The mixture A₅B₃C in a three-dimensional trap, with Coulomb forces

Five bosons A of mass 4, three bosons B of mass 2 and one particle C of mass 3 move in ℝ³, each with p²/2m + ½mx² (ħ = ω = 1). A pair at distance r has V = 0.25/r for AA, V = 0.5/r for AB, V = 0.75/r for AC, V = 1/r for BB and V = 1.5/r for BC. E is the ground-state energy.

Bounds, including those on the pairs' levels, are rounded outwards (lower ones down, upper ones up). The gap and its percentage come from the printed numbers.

The total mass is 20 + 6 + 3 = 29. Post's identity makes H − 3/2 a sum of pair terms ½wp² + ½kr² + V, with k = mm′/29 and w = (m + m′)²/(29mm′). Bazley's projection certifies their levels.
pair | number | k | w | √(wk) | first order | level ≥
AA | 10 | 16/29 | 4/29 | 0.27586 | 0.4138 + 0.3989 | 0.7573
AB | 15 | 8/29 | 9/58 | 0.206897 | 0.3103 + 0.6515 | 0.8062
AC | 5 | 12/29 | 49/348 | 0.2414 | 0.3621 + 1.1080 | 1.1420
BB | 3 | 4/29 | 4/29 | 0.1379 | 0.2069 + 1.1284 | 0.8983
BC | 3 | 6/29 | 25/174 | 0.1724 | 0.2586 + 1.8541 | 1.3158
So E ≥ 1.5 + 10 × 0.7573 + 15 × 0.8062 + 5 × 1.1420 + 3 × 0.8983 + 3 × 1.3158 = 33.5183.

The internal kinetic energy of A₅ and B₃ can be reshared, since any normalized mix of pᵢ − P/N, pⱼ − P′/N′ and two species' relative momentum is conjugate to r, with P and P′ their total momenta. A share s from N bosons of total mass M gives like pairs w = 4s/M, and n unlike pairs √w = Σ√(s(N − 1)²/Mn) + √((M + M′)²/29MM′n). A gives 0.75 (was 20/29) to AA, 0.17 (was 6/29) to AB and 0.08 (was 3/29) to AC; B gives 0.72 (was 20/29) to AB, 0.19 (was 6/29) to BB and 0.09 (was 3/29) to BC (0.84 s to optimize).
pair | w, rounded down | √(wk) | first order | level ≥
AA | 0.75 × 1/5 ≥ 0.15000 | 0.28768 | 0.4315 + 0.3907 | 0.7705
AB | [√(0.17 × 4/75) + √(0.72 × 2/45) + √(169/13050)]² ≥ 0.15046 | 0.2037 | 0.3056 + 0.6565 | 0.8030
AC | [√(0.08 × 4/25) + √(529/8700)]² ≥ 0.12940 | 0.2314 | 0.3471 + 1.1317 | 1.1325
BB | 0.19 × 2/3 ≥ 0.12666 | 0.1322 | 0.1983 + 1.1527 | 0.8930
BC | [√(0.09 × 2/9) + √(3/58)]² ≥ 0.13605 | 0.1678 | 0.2517 + 1.8796 | 1.3115
Now E ≥ 1.5 + 10 × 0.7705 + 15 × 0.8030 + 5 × 1.1325 + 3 × 0.8930 + 3 × 1.3115 = 33.5260.

From above take exp(−½Σar²), with a = 0.39 for AA, 0.16 for AB, 0.19 for AC, −0.0056 for BB and −0.036 for BC. A pair has ⟨r²⟩ = (3/2)R and ⟨1/r⟩ = 2/√(πR), where R is its resistance in a network of conductances a. Modes within A have stiffness 5 × 0.39 + 3 × 0.16 + 1 × 0.19 = 2.62 and within B have stiffness 5 × 0.16 − 3 × 0.0056 − 1 × 0.036 = 0.7472. Energies are rounded up.
pair | R | (3/4)a(1/m + 1/m′) | (3/4)kR | ⟨V⟩ | all such pairs
AA | 2/2.62 ≈ 0.7634 | 0.1463 | 0.3159 | 0.3229 | 7.8510
AB | (4/5)/2.62 + (2/3)/0.7472 + 1/2.278 ≈ 1.6365 | 0.0900 | 0.3386 | 0.4411 | 13.0455
AC | (4/5)/2.62 + 1/0.8369 ≈ 1.500 | 0.0832 | 0.4656 | 0.6910 | 6.1990
BB | 2/0.7472 ≈ 2.6767 | −0.0042 | 0.2769 | 0.6897 | 2.8872
BC | (2/3)/0.7472 + 1/0.5726 ≈ 2.639 | −0.0225 | 0.4095 | 1.0420 | 4.2870
With the centre of mass, E ≤ 35.7697.

So 33.5260 ≤ E ≤ 35.7697. The gap 2.2437 is 12% of the trial state's Σ|⟨V⟩| = 18.5, and resharing gained little. Gaussians of the unrounded widths overshoot the reshared levels by totals of 0.1567 for AA, 0.6848 for AB, 0.4440 for AC, 0.3273 for BB and 0.5360 for BC, leaving 0.0949 for the trial state's extra kinetic energy and rounding.

Scaling every V gives:
V for AB | A's share to AB | Post | reshared | upper
0.1/r | 0.186 | 18.569 | 18.584 | 18.798
2/r | 0.2 | 70.443 | 70.443 | 80.193